Exactly solvable pieces for the spin-1/2 Heisenberg model on a 1/4-depleted body-centred cubic lattice, J = (1, 1/2, 1)

Spins 1/2 sit on an infinite body-centred cubic lattice with 1/4 of its sites removed. Its 3D cell has six sites (A1, A2, B1 to B4), and B3(0,1,0) is B3 shifted by (0,1,0) cells. Each cell's 16 bonds form three symmetry classes:
class 1, J₁ = 1: A1–B3(0,1,0), A1–B4(0,0,1), A2–B1(0,0,−1), A2–B2(0,−1,0) (making three-site paths)
class 2, J₂ = 1/2: A1–B3, A1–B4, A2–B1, A2–B2 (making three-site paths)
class 3, J₃ = 1: A1–B1, A1–B1(1,0,0), A1–B2, A1–B2(1,0,0), A2–B3, A2–B3(−1,0,0), A2–B4, A2–B4(−1,0,0) (making one-dimensional strands)
H = Σ J Sᵢ·Sⱼ counts each bond once, with ħ = 1. Bound the ground-state energy per site, e.

Decimal bounds are rounded outwards (lower ones down, upper ones up). Gaps and percentages come from the printed numbers.

Let cₖ be the mean of ⟨S·S⟩ over class k. The classes have 2/3, 2/3 and 4/3 bonds per site, so e = (2/3)c₁ + (1/3)c₂ + (4/3)c₃. An operator inequality on a small piece, averaged over its symmetry copies, constrains c₁, c₂ and c₃ in any state. Minimizing e under such constraints gives a lower bound. A piece's sites are numbered as listed, and a sum of spins shares its letter with its quantum number.

Single bonds allow −3/4 ≤ c₁, c₂, c₃ ≤ 1/4, so e ≥ −7/4, with the optimum c = (−3/4, −3/4, −3/4).

Stars.
(a) On the six-arm star {A1, B1, B2, B1(1,0,0), B2(1,0,0), B3(0,1,0), B4(0,0,1)}, K = S₂+…+S₇ and T = S₁+K give S₁·K = (1/2)T(T+1) − (1/2)K(K+1) − 3/8, with minimum −2 at (K, T) = (3, 5/2) (next −3/2 at (2, 3/2), then −1 at (1, 1/2)). Its bonds 1–6, 1–7 (class 1) and 1–2, 1–3, 1–4, 1–5 (class 3) give 2c₁ + 4c₃ ≥ −2, which the last optimum's −9/2 violates.
(b) On the eight-arm star {A1, B1, B2, B3, B4, B1(1,0,0), B2(1,0,0), B3(0,1,0), B4(0,0,1)}, K = S₂+…+S₉ and T = S₁+K give S₁·K = (1/2)T(T+1) − (1/2)K(K+1) − 3/8, with minimum −5/2 at (K, T) = (4, 7/2) (next −2 at (3, 5/2), then −3/2 at (2, 3/2)). Its bonds 1–8, 1–9 (class 1), 1–4, 1–5 (class 2) and 1–2, 1–3, 1–6, 1–7 (class 3) give 2c₁ + 2c₂ + 4c₃ ≥ −5/2, which the last optimum's −6 violates.
By (a) and (b), e = (1/6)(2c₁ + 4c₃) + (1/6)(2c₁ + 2c₂ + 4c₃) ≥ −1/3 − 5/12 = −3/4, now at c = (−1/4, −1/4, −3/8).

Complete multipartite pieces.
(c) On the square {A1, A2(0,1,0), B2, B3(0,1,0)} (opposite corners first), K = S₁+S₂, L = S₃+S₄ and T = K+L give K·L = (1/2)T(T+1) − (1/2)L(L+1) − (1/2)K(K+1), with minimum −2 at (K, L, T) = (1, 1, 0) (next −1 at (1, 1, 1)). Its bonds 1–4, 2–3 (class 1) and 1–3, 2–4 (class 3) give 2c₁ + 2c₃ ≥ −2, which the last optimum's −5/4 satisfies.
They gain nothing, as c = (−1/4, −1/4, −3/8) still satisfies all 4 inequalities kept for these pieces. The others aren't listed here.

Trial states give upper bounds.
Put B1, B2, B3 and B4 down and A1 and A2 up in every cell. Then 4 of 4, 4 of 4 and 8 of 8 bonds are antiparallel, so c = (−1/4, −1/4, −1/4) and e ≤ −7/12 < −0.5833.
On each antiparallel bond of class 1 or 3, with i up and j down, now apply exp(−2iθ SˣᵢSʸⱼ), and write s = sin θ, u = cos θ. These gates commute, and a partner of spin S shortens a site's mean spin by u^(2S). Summing 2S over a site's partners gives m = 6 (A1, A2) and 3 (B1, B2, B3, B4). With g = uᵐ⁻¹, a gated bond's ⟨S·S⟩ is multiplied by gᵢgⱼ + s(gᵢ + gⱼ), and any other's by u^(2S) for each partner that its ends don't share:
  c₁ = −(1/4)u⁷ − (1/4)su² − (1/4)su⁵
  c₂ = −(1/4)u⁹
  c₃ = −(1/4)u⁷ − (1/4)su² − (1/4)su⁵
At s = 0.21, c ≈ (−0.31058, −0.20408, −0.31058) and e ≤ −0.6891.

Each row keeps the pieces above it, except in the last column. Gaps run from the exact fractions above to the −0.6891 of the gated state, relative to its magnitude.
pieces added | inequalities kept for these pieces (the strongest for each left side) | e ≥ | gap | e ≥ from these and single bonds
single bonds | 6 | −1.7500 | 154% | −1.7500
stars | 18 | −0.7500 | 8.8% | −0.7500
complete multipartite pieces | 4 | −0.7500 | 8.8% | −1.0834
The last column also rests on:
  2c₂ + 4c₃ ≥ −5/2, from equal weights on the complete bipartite graph of 2 + 3 sites {B1, B2, A1, A2, A1(−1,0,0)}
  for complete multipartite pieces, e = (1/3)(2c₁ + 2c₃) + (1/6)(2c₂ + 4c₃) ≥ −2/3 − 5/12 = −13/12
Of the inequalities kept in all rows together, 18 aren't printed above, as no bound in the table needs them.

So −0.7500 ≤ e ≤ −0.6891. The gated state leaves slack 0.1365 in (a) and 0.2284 in (b). Multiplied by 1/6 and 1/6, that is 37% and 63% of the gap of 0.0609. With e ≤ −0.6891, single bonds and the lettered inequalities force −0.433 ≤ c₂ ≤ −0.067; −0.625 ≤ c₃ ≤ −0.033.

Varying J₃ alone also uses:
  2c₁ + c₂ ≥ −5/4, from equal weights on the three-arm star {A1, B3, B3(0,1,0), B4(0,0,1)}
  4c₃ ≥ −3/2, from equal weights on the four-arm star {A1, B1, B2, B1(1,0,0), B2(1,0,0)}
The bound is then a broken line:
J₃ | optimal c | e ≥
0 to 1 | (−1/2, −1/4, −1/4) | −5/12 − (1/3)J₃
1 to 2 | (−1/4, −1/4, −3/8) | −1/4 − (1/2)J₃